Six quantum particles joined as a network of 7 bonds: bounds from springs

Six distinguishable particles of mass 1 move in the three-dimensional continuum at zero total momentum. They are bonded along 15, 16, 24, 25, 34, 35, 45, and H = Σpᵢ²/2mᵢ + Σ_bonds v(r), with ħ = 1. Bound the ground-state energy E for v = ln r and v = r⁴.

Bounds are rounded outwards (lower ones down, upper ones up), and the constants in their formulas in the safe direction. Percentages come from the printed numbers.

If the kinetic energy is at least Σap², with each p conjugate to its bond, then E is at least the sum of the lowest levels e(a) of ap² + v. The naive split divides each particle's 1/2m equally among its bonds. Any springs kr²/2 on the bonds give a split that wastes nothing: if their ground state has ⟨r²⟩ = (3/2)D on a bond, then a = kD²/2 and p = Σₗ⟨rₗ·r⟩pₗ/⟨r²⟩ (optimized Hall–Post). In the tables D, a and e are rounded down in turn, and sums count each bond of a row. For k = 1 the normal modes' z = ω² solve (z − 2)(z − 4)(z³ − 8z² + 16z − 6) = 0, and are 0.4859, 2, 2.428, 4, 5.086, so Σω = ΣD ≈ 7.925.
bonds | naive a | D | a
15 | 1/4 + 1/8 = 3/8 | 1.23640 | 0.76434
16 | 1/4 + 1/2 = 3/4 | 1.35456 | 0.91741
24, 34 | 1/4 + 1/6 = 5/12 | 1.10355 | 0.60891
25, 35 | 1/4 + 1/8 = 3/8 | 1.07672 | 0.57966
45 | 1/6 + 1/8 = 7/24 | 0.97317 | 0.47352

For v = ln r, scaling gives e(a) ≥ 1.04433 + (ln a)/2. The best springs obey k ∝ 1/D, solved by iteration (0.04 s) and rounded.
bond | naive e | e at k = 1 | tuned k | D | a | e
15 | 0.5539 | 0.90995 | 0.68 | 1.48869 | 0.75350 | 0.90281
16 | 0.9004 | 1.00122 | 0.56 | 1.79973 | 0.90692 | 0.99547
24 (×2) | 0.6065 | 0.79628 | 0.86 | 1.17657 | 0.59525 | 0.78494
25 (×2) | 0.5539 | 0.77167 | 0.88 | 1.14768 | 0.57955 | 0.77157
45 | 0.4282 | 0.67054 | 1 | 1.01205 | 0.51212 | 0.70973
Summing over bonds gives E ≥ 4.2033 (naive), 5.71761 (k = 1) and 5.72103 (tuned k). Parabolas α + 0.435 kr²/2 that touch v lie above it, so envelope theory gives Σα + (3/2)Σω ≤ 0.1749 + 10.6138 × √0.435, and E ≤ 7.1752. A Gaussian with variances sD has ⟨H⟩ ≤ 2.6535/s + 3.5 ln s + 3.3529, so E ≤ 5.8839 at s = 0.758. Write it as exp(−ρ²/4s). Any function of this hyperradius ρ sees at most −0.70760∇² + 7 ln ρ − 5.8867 in 15 dimensions, the operator that reproduces those terms, so E ≤ 5.8455. A sum of 50 Gaussians reaches 5.7715 (13 s).
Thus 5.72103 ≤ E ≤ 5.7715. Relative to ⟨T⟩ = 3.5, the three splits fall short by 45%, 1.5% and 1.4%, and the envelope misses by 40%. Tuning the springs closes 6% of the gap left at k = 1.

For v = r⁴, scaling gives e(a) ≥ 3.79967 a^(2/3). The best springs obey k ∝ D, solved by iteration (0.04 s) and rounded.
bond | naive e | e at k = 1 | tuned k | D | a | e
15 | 1.975 | 3.17641 | 0.94 | 1.27917 | 0.76904 | 3.18942
16 | 3.136 | 3.58746 | 1 | 1.35696 | 0.92067 | 3.59596
24 (×2) | 2.119 | 2.72969 | 0.88 | 1.18634 | 0.61925 | 2.76051
25 (×2) | 1.975 | 2.64156 | 0.86 | 1.16130 | 0.57990 | 2.64229
45 | 1.671 | 2.30836 | 0.79 | 1.06548 | 0.44842 | 2.22605
Summing over bonds gives E ≥ 14.970 (naive), 19.81473 (k = 1) and 19.81703 (tuned k). Parabolas α + 4.04 kr²/2 that touch v lie below it, so envelope theory gives Σα + (3/2)Σω ≥ −5.647 + 11.229 × √4.04, and E ≥ 16.923. A Gaussian with variances sD has ⟨H⟩ ≤ 2.8075/s + 151.88 s², so E ≤ 20.067 at s = 0.21. Functions of its hyperradius see at most −0.74867∇² + 0.59561 ρ⁴ in 15 dimensions, so E ≤ 19.990. A sum of 50 Gaussians reaches 19.877 (2.0 s).
Thus 19.81703 ≤ E ≤ 19.877. Relative to the best upper bound, the three splits fall short by 25%, 0.31% and 0.30%, and the envelope misses by 15%. Tuning the springs closes 4% of the gap left at k = 1.